Is there a gap in a weighted Fredkin chain?

Each site of an infinite chain has the states |u⟩, |d⟩, and H = Σhᵢ, where hᵢ acts on 3 consecutive sites as P₁ + 2P₂, with orthogonal projectors on
P₁: |udu⟩ − 4|uud⟩
P₂: |dud⟩ − 4|udd⟩
Bound Δ, the infimum of the positive spectrum over all finite defects and domain walls between zero-energy states.

All bounds are rounded outwards (lower ones down, upper ones up). The percentage width comes from the printed bounds, as does the percentage after “at least”, which is rounded down.

The moves conserve the count N(d). Up to period 3, the repeating patterns on which no term acts are u and d.

Upper bounds. H maps a finite defect in such patterns only to other shapes and positions of it, and any positive level among these is at least Δ (z is the Bloch phase per step, tried at ±1). A search of hundreds of defects for low levels gave these examples:
- …ddd u ddd… only hops, in steps of 1. On it 17H = 34 − 8z − 8z⁻¹. At z = 1 this is 18/17.
- …uuu d uuu… only hops, in steps of 1. On it 17H = 17 − 4z − 4z⁻¹. At z = 1 this is 9/17.

On 4 sites, h₁+h₂ splits the strings on which it acts into connected classes:
uuud uudu uduu: [[16,−4,0], [−4,17,−4], [0,−4,1]]/17, eigenvalues 0, 13/17, 21/17
uudd udud: [[48,−12], [−12,3]]/17, eigenvalues 0, 3
uddu duud dudu: [[32,0,−8], [0,16,−4], [−8,−4,3]]/17, characteristic polynomial x(289x² − 867x + 576), eigenvalues 0, (51 − 3√33)/34, (51 + 3√33)/34
uddd dudd ddud: [[32,−8,0], [−8,34,−8], [0,−8,2]]/17, eigenvalues 0, 26/17, 42/17

On 5 sites, h₁+h₂+h₃ has these classes:
uuuud uuudu uuduu uduuu: [[16,−4,0,0], [−4,17,−4,0], [0,−4,17,−4], [0,0,−4,1]]/17, characteristic polynomial x(x − 1)(289x² − 578x + 257), eigenvalues 0, (17 − 4√2)/17, 1, (17 + 4√2)/17
uuudd uudud uuddu uduud ududu: [[48,−12,0,0,0], [−12,19,0,−4,0], [0,0,48,0,−12], [0,−4,0,17,−4], [0,0,−12,−4,4]]/17, eigenvalues 0, 0.723, 1.19, 3.01, 3.08
uuddd ududd uddud duudd dudud: [[48,−12,0,0,0], [−12,35,−8,0,0], [0,−8,34,0,−8], [0,0,0,48,−12], [0,0,−8,−12,5]]/17, eigenvalues 0, 1.41, 2.27, 3.02, 3.30
udduu duuud duudu duduu: [[32,0,0,−8], [0,16,−4,0], [0,−4,17,−4], [−8,0,−4,3]]/17, characteristic polynomial x(289x³ − 1156x² + 1427x − 544), eigenvalues 0, 0.762, 1.23, 2.01
udddu duddu dduud ddudu: [[32,−8,0,0], [−8,34,0,−8], [0,0,16,−4], [0,−8,−4,3]]/17, characteristic polynomial x(289x³ − 1445x² + 2246x − 1088), eigenvalues 0, 0.991, 1.54, 2.47
udddd duddd ddudd dddud: [[32,−8,0,0], [−8,34,−8,0], [0,−8,34,−8], [0,0,−8,2]]/17, characteristic polynomial x(x − 2)(289x² − 1156x + 1028), eigenvalues 0, (34 − 8√2)/17, 2, (34 + 8√2)/17

A short certificate, checked exactly, is M = 0.4{h₁,h₂} + 0.6{h₂,h₃} + {h₁,h₃} + ΣᵢΣ_P aᵢ(P) g(P) Pᵢ ≥ 0, where h = Σg(P) P:
projector | g | a₁, a₂, a₃ | g − Σa
P₁ | 1 | 0.3, 0.11, 0.25 | 0.34
P₂ | 2 | 0.25, 0.22, 1.19 | 0.34
The anticommutators have total weight 1 at each distance up to 2, as in H², and farther terms commute and have products ≥ 0. So the translates of M add up to at most H² − 0.34H, and Δ ≥ 0.34.

Lower bounds. Let εₘ be the least nonzero level of m consecutive terms with open ends. Terms more than 2 apart commute, so their products are ≥ 0, and ‖h‖ ≤ 2. Squaring the block and adding its translates, as Knabe did, then gives Δ ≥ (mεₘ − 2² × 2)/(m − 2), which no length below makes positive. More flexibly, a semidefinite program makes Σᵢⱼhᵢhⱼ/(m − |i − j|) − γΣhᵢ/m + Y⊗1 − 1⊗Y ≥ 0 on the block, where Y acts on the excited states of m − 1 terms, within each class of strings that they connect. Over all translates Y cancels and only distant products are missing, so H² ≥ γH and Δ ≥ γ.
m | largest matrix | εₘ ≥ | in the class of | unknowns in Y | γ | seconds
3 | 5 | 0.6672 | uuuud | 10 | 0.428 | 0.03
4 | 9 | 0.6192 | uuuuud | 44 | 0.481 | 0.04
5 | 14 | 0.5924 | uuuuuud | 168 | 0.484 | 0.07
6 | 28 | 0.5760 | uuuuuuud | 636 | 0.485 | 0.3
7 | 48 | 0.5652 | uuuuuuuud | 2322 | 0.485 | 3
8 | 90 | 0.5555 | uuuuuudddd | 8564 | 0.485 | 98
9 | 165 | 0.5451 | uuuuuuddddd | – | not run | 0.2

What mattered at m = 6. Each version of that inequality is limited by a worst block state (uncertified), whose products at distance 0, 1, … add up to about the best γ, in units of its energy. With Y = 0 it has 22, 1, 45, 2, 24, 6% of its energy on successive terms, whereas Y forces equal shares.
version | % of its energy in the leading parts of h | products by distance | γ
Y = 0 | P₁: 98, P₂: 2 | 1.018, −0.077, −0.544, 0.002, 0.002, ≈0 | 0.399
no products beyond distance 2 | P₁: 97, P₂: 3 | 1.027, −0.018, −0.533 | 0.475
full | P₁: 98, P₂: 2 | 1.019, −0.016, −0.522, 0.003, 0.002, ≈0 | 0.485

So 0.485 ≤ Δ ≤ 9/17, a width of 8.4% of the upper bound. The level ε₉ exceeds Δ by at least 2.9%.